Anticommuting sets for eight Pauli strings on five qubits

Each site has a spin ½ with Pauli matrices X, Y, Z, and a string is a product of these. Enclose the lowest eigenvalue E₀ of
  (a) H = −X₃ + 2Y₃ + Z₁X₂ + Z₁Z₂ − 2Z₃X₄ − 3Z₃Z₄ − X₃X₅ − 3Z₄Y₅
  (b) H = −3X₃ − 2Y₃ + Z₁X₂ − 3Z₁Z₂ − 2Z₃X₄ − Z₃Z₄ − X₃X₅ + 3Z₄Y₅
  (c) H = −X₃ + 2Y₃ − 4Z₁X₂ − 3Z₁Z₂ + 2Z₃X₄ − 2Z₃Z₄ − 2X₃X₅ + 2Z₄Y₅

Bounds are rounded outwards (lower ones down, upper ones up). Percentages come from the rounded numbers as printed.

(a) Giving each term its own lowest eigenvalue, E₀ ≥ −14. These terms anticommute:
  X₃ with Y₃, Z₃X₄, Z₃Z₄
  Y₃ with Z₃X₄, Z₃Z₄, X₃X₅
  Z₁X₂ with Z₁Z₂
  Z₃X₄ with Z₃Z₄, X₃X₅, Z₄Y₅
  Z₃Z₄ with X₃X₅
  X₃X₅ with Z₄Y₅
A sum Σ aP of mutually anticommuting strings squares to Σ a², so it is at least −√(Σ a²). Splitting the terms into such groups,
  Z₁X₂ + Z₁Z₂ ≥ −√(1 + 1) = −√2
  −X₃ + 2Y₃ − 2Z₃X₄ − 3Z₃Z₄ ≥ −√(1 + 4 + 4 + 9) = −3√2
  −X₃X₅ − 3Z₄Y₅ ≥ −√(1 + 9) = −√10
and E₀ ≥ −4√2 − √10 ≥ −8.8192.

Putting a = ⟨P⟩ gives Σ⟨P⟩² ≤ 1 on any such set. These inequalities can be added with weights, even where the sets overlap. The weighted sets
  4 × {Z₁X₂, Z₁Z₂}
  10 × {X₃, Y₃, Z₃X₄, Z₃Z₄}
  1 × {Y₃, Z₃X₄, Z₃Z₄, X₃X₅}
  9 × {Z₃X₄, X₃X₅, Z₄Y₅}
add up to 10⟨X₃⟩² + 11⟨Y₃⟩² + 4⟨Z₁X₂⟩² + 4⟨Z₁Z₂⟩² + 20⟨Z₃X₄⟩² + 11⟨Z₃Z₄⟩² + 10⟨X₃X₅⟩² + 9⟨Z₄Y₅⟩² ≤ 24. By Cauchy–Schwarz, with each squared coupling divided by its coefficient in that sum,
  ⟨H⟩² ≤ 24·(1/10 + 4/11 + 1/4 + 1/4 + 4/20 + 9/11 + 1/10 + 9/9) = 4068/55,
so E₀ ≥ −8.6003.

For an upper bound, take these blocks side by side (unnormalized, with Z = 1 on ↑):
  |↑↑⟩ − 2|↑↓⟩ on sites 1 and 2, with ⟨Z₁X₂⟩ = −4/5, ⟨Z₁Z₂⟩ = −3/5
  7|↑↑⟩ + |↑↓⟩ + (1 − 2i)|↓↑⟩ on sites 3 and 4, with ⟨X₃⟩ = ⟨Z₃X₄⟩ = 14/55, ⟨Y₃⟩ = −28/55, ⟨Z₄⟩ = 53/55, ⟨Z₃Z₄⟩ = 43/55
  |↑⟩ + i|↓⟩ on site 5, with ⟨X₅⟩ = 0, ⟨Y₅⟩ = 1
A term's mean is the product of its parts' means in the blocks. This gives ⟨H⟩ = −14/55 + 2·(−28/55) − 4/5 − 3/5 − 2·(14/55) − 3·(43/55) − 3·(53/55) = −463/55 ≤ −8.4181.

Hence −8.6003 ≤ E₀ ≤ −8.4181, a gap of 2.2% of the trial energy's depth below the spectrum's mean (at 0). Numerically (uncertified) E₀ ≈ −8.5233, so the upper bound has 58% of the slack.

(b) Term by term, E₀ ≥ −16. Grouping the terms,
  Z₁X₂ − 3Z₁Z₂ ≥ −√(1 + 9) = −√10
  −3X₃ − 2Y₃ − 2Z₃X₄ − Z₃Z₄ ≥ −√(9 + 4 + 4 + 1) = −3√2
  −X₃X₅ + 3Z₄Y₅ ≥ −√(1 + 9) = −√10
and E₀ ≥ −3√2 − 2√10 ≥ −10.5672.

The weighted sets
  4 × {Z₁X₂, Z₁Z₂}
  5 × {X₃, Y₃, Z₃X₄, Z₃Z₄}
  4 × {Z₃X₄, X₃X₅, Z₄Y₅}
add up to 5⟨X₃⟩² + 5⟨Y₃⟩² + 4⟨Z₁X₂⟩² + 4⟨Z₁Z₂⟩² + 9⟨Z₃X₄⟩² + 5⟨Z₃Z₄⟩² + 4⟨X₃X₅⟩² + 4⟨Z₄Y₅⟩² ≤ 13. By Cauchy–Schwarz,
  ⟨H⟩² ≤ 13·(9/5 + 4/5 + 1/4 + 9/4 + 4/9 + 1/5 + 1/4 + 9/4) = 4823/45,
so E₀ ≥ −10.3527.

For an upper bound, take these blocks side by side:
  6|↑↑⟩ − |↑↓⟩ on sites 1 and 2, with ⟨Z₁X₂⟩ = −12/37, ⟨Z₁Z₂⟩ = 35/37
  (4 − i)|↑↑↑⟩ + (−1 − 5i)|↑↑↓⟩ + (−3 + 2i)|↑↓↑⟩ + (−4 − 4i)|↑↓↓⟩ + (4 + i)|↓↑↑⟩ + (2 − 2i)|↓↑↓⟩ − 7|↓↓↑⟩ + (−2 − 6i)|↓↓↓⟩ on sites 3, 4 and 5, with ⟨X₃⟩ = 76/101, ⟨Y₃⟩ = 50/101, ⟨X₃X₅⟩ = 23/101, ⟨Z₃X₄⟩ = 30/101, ⟨Z₃Z₄⟩ = 31/101, ⟨Z₄Y₅⟩ = −93/101
This gives ⟨H⟩ = −3·(76/101) − 2·(50/101) − 12/37 − 3·(35/37) − 2·(30/101) − 31/101 − 23/101 + 3·(−93/101) ≤ −10.3007.

Hence −10.3527 ≤ E₀ ≤ −10.3007, a gap of 0.50% of the trial energy's depth below the spectrum's mean (at 0). Numerically E₀ ≈ −10.3203, so the lower bound has 62% of the slack.

(c) Term by term, E₀ ≥ −18. Grouping the terms,
  −4Z₁X₂ − 3Z₁Z₂ ≥ −√(16 + 9) = −5
  −X₃ + 2Y₃ + 2Z₃X₄ − 2Z₃Z₄ ≥ −√(1 + 4 + 4 + 4) = −√13
  −2X₃X₅ + 2Z₄Y₅ ≥ −√(4 + 4) = −2√2
and E₀ ≥ −5 − 2√2 − √13 ≥ −11.4340.

The weighted sets
  10 × {Z₁X₂, Z₁Z₂}
  4 × {X₃, Y₃, Z₃X₄, Z₃Z₄}
  3 × {Y₃, Z₃X₄, Z₃Z₄, X₃X₅}
  5 × {Z₃X₄, X₃X₅, Z₄Y₅}
add up to 4⟨X₃⟩² + 7⟨Y₃⟩² + 10⟨Z₁X₂⟩² + 10⟨Z₁Z₂⟩² + 12⟨Z₃X₄⟩² + 7⟨Z₃Z₄⟩² + 8⟨X₃X₅⟩² + 5⟨Z₄Y₅⟩² ≤ 22. By Cauchy–Schwarz,
  ⟨H⟩² ≤ 22·(1/4 + 4/7 + 16/10 + 9/10 + 4/12 + 4/7 + 4/8 + 4/5) = 25531/210,
so E₀ ≥ −11.0262.

For an upper bound, take these blocks side by side:
  2|↑↑⟩ + |↑↓⟩ on sites 1 and 2, with ⟨Z₁X₂⟩ = 4/5, ⟨Z₁Z₂⟩ = 3/5
  (1 + 4i)|↑↑↑⟩ + 4|↑↑↓⟩ − 2i|↑↓↑⟩ + 2|↓↑↑⟩ + (1 − i)|↓↑↓⟩ + (−1 − i)|↓↓↑⟩ + (1 − 2i)|↓↓↓⟩ on sites 3, 4 and 5, with ⟨X₃⟩ = 8/25, ⟨Y₃⟩ = −14/25, ⟨X₃X₅⟩ = 9/25, ⟨Z₃X₄⟩ = −9/25, ⟨Z₃Z₄⟩ = 3/5, ⟨Z₄Y₅⟩ = −21/25
This gives ⟨H⟩ = −8/25 + 2·(−14/25) − 4·(4/5) − 3·(3/5) + 2·(−9/25) − 2·(3/5) − 2·(9/25) + 2·(−21/25) = −10.76.

Hence −11.0262 ≤ E₀ ≤ −10.76, a gap of 2.5% of the trial energy's depth below the spectrum's mean (at 0). Numerically E₀ ≈ −10.8008, so the lower bound has 85% of the slack.